Weighted clusters for the mixed-spin (1/2, 1) Heisenberg model on the two-sublattice diamond lattice

Spins 1/2 (A sites) and 1 (B sites) sit on the infinite diamond lattice. Its 3D cell has two sites (A, B), and B(1,0,0) is B shifted by (1,0,0) cells. Each cell's four bonds are equivalent, with J = 1: A–B, A–B(1,0,0), A–B(0,1,0), A–B(0,0,−1).
H = Σ J Sᵢ·Sⱼ counts each bond once, with ħ = 1. Bound the ground-state energy per site, e.

Bounds are rounded outwards (lower ones down, upper ones up), and a tiny safety margin can shift even round values. Gaps and percentages come from the printed numbers.

Let c be the mean of ⟨S·S⟩ over the bonds. Then e = 2c. Adding angular momenta shows 4c ≥ −5/2 on a four-arm star (A, B, B(1,0,0), B(0,1,0), B(0,0,−1)). Multiplying by 0.5 gives e ≥ −1.2500.

Any state bounds e from above. These repeat a unit along the given cell vectors, perhaps with commuting or disjoint gates on top, so that interval arithmetic can evaluate them on the infinite lattice.
optimized unit | repeated by | e ≤
two unentangled spins | (1,0,0) (0,1,0) (0,0,1) | −1 + 10⁻⁶
two spins with 4 commuting gates exp(−iθSᶻSᶻ), one a bond, in local axes | (1,0,0) (0,1,0) (0,0,1) | −1.1799
two 11-site clusters | (2,−1,0) (1,0,2) (0,3,1) | −1.1158
one 12-site cluster joined by one 4-site, two 3-site and one 2-site gate | (2,−1,0) (1,0,2) (1,−2,0) | −1.1777

For Anderson's cluster bound, spread one cell's total coupling, 4 for c, over the matching terms in a cluster, to make an operator W. Averaged over its symmetry copies, ⟨W⟩ = 2e in the ground state, so e ≥ λ/2 for its lowest eigenvalue λ. The weights can be tuned, and other terms added with weights that cancel over equivalent places, since neither changes that average. These are six of 30 clusters tried with tuned weights, each the best trade-off of bound and simplicity in its size range, except IV, picked as a weaker contrast:
I, A with three of its four neighbours: A, B(1,0,0), B(0,1,0), B(0,0,−1)
II, A with its four neighbours: A, B, B(1,0,0), B(0,1,0), B(0,0,−1)
III, A with its four neighbours and three further sites: A, B, B(1,0,0), B(0,1,0), B(0,0,−1), A(−1,0,0), A(0,−1,0), A(0,0,1)
IV, B with three of its four neighbours and six further sites: B, A(−1,0,0), A(0,−1,0), A(0,0,1), B(−1,0,0), B(0,−1,0), B(0,0,1), A(−1,−1,0), A(−1,0,1), A(0,−1,1)
V, A with its four neighbours and six further sites: A, B, B(1,0,0), B(0,1,0), B(0,0,−1), A(1,−1,0), A(−1,1,0), A(1,0,1), A(−1,0,−1), A(0,1,1), A(0,−1,−1)
VI, B with its four neighbours and six further sites: B, A, A(−1,0,0), A(0,−1,0), A(0,0,1), B(−1,0,0), B(0,−1,0), B(0,0,1), B(1,0,0), B(0,1,0), B(0,0,−1)

The table has certified lower bounds on e, with the number of free weights in brackets. The gap is from a row's best bound to the best trial state's energy, relative to that energy's magnitude, 1.1799.
cluster | sites | bonds | equal weights | tuned weights | added pair terms | added four-site terms | gap | seconds
I | 4 | 3 | −1.3334 | none free | none free | none free | 13% | <0.1
II | 5 | 4 | −1.2501 | none free | none free | none free | 5.9% | <0.1
III | 8 | 7 | −1.3744 | −1.2501 (2) | −1.2501 (5) | −1.2501 (9) | 5.9% | 0.2
IV | 10 | 12 | −1.4234 | none free | none free | none free | 21% | 0.1
V | 11 | 10 | −1.5414 | −1.2501 (2) | −1.2501 (7) | −1.2501 (32) | 5.9% | 3
VI | 11 | 10 | −1.3562 | −1.2489 (3) | −1.2301 (12) | not run | 4.3% | 11
On VI, tuned weights close 61% of the gap from −1.3562 and added pair terms 11%. The 8 sites of III beat the 10 of IV by 0.1733.

Number the sites of II from 1 to 5. Equal weights put 1 for c on 1–2, 1–3, 1–4, 1–5. For total Sᶻ = 3/2, 5/2, 7/2, 9/2, W's lowest levels are −2.5000, −2.5000, −2.5000, 2.0000, and no other sector goes below the least of them. Interval Cholesky factorization proves W ≥ −2.5001, so e ≥ −1.2501.

The best lower bound is the table's entry for VI with added pair terms, whose certificate isn't printed. So −1.2301 ≤ e ≤ −1.1799, which is 0.1799 to 0.2301 below the unentangled state's −1. Quantum Monte Carlo on 1024 sites at temperature 1/20 gives an uncertified −1.1961 ± 0.0002, 68% of the way from the lower bound to the upper.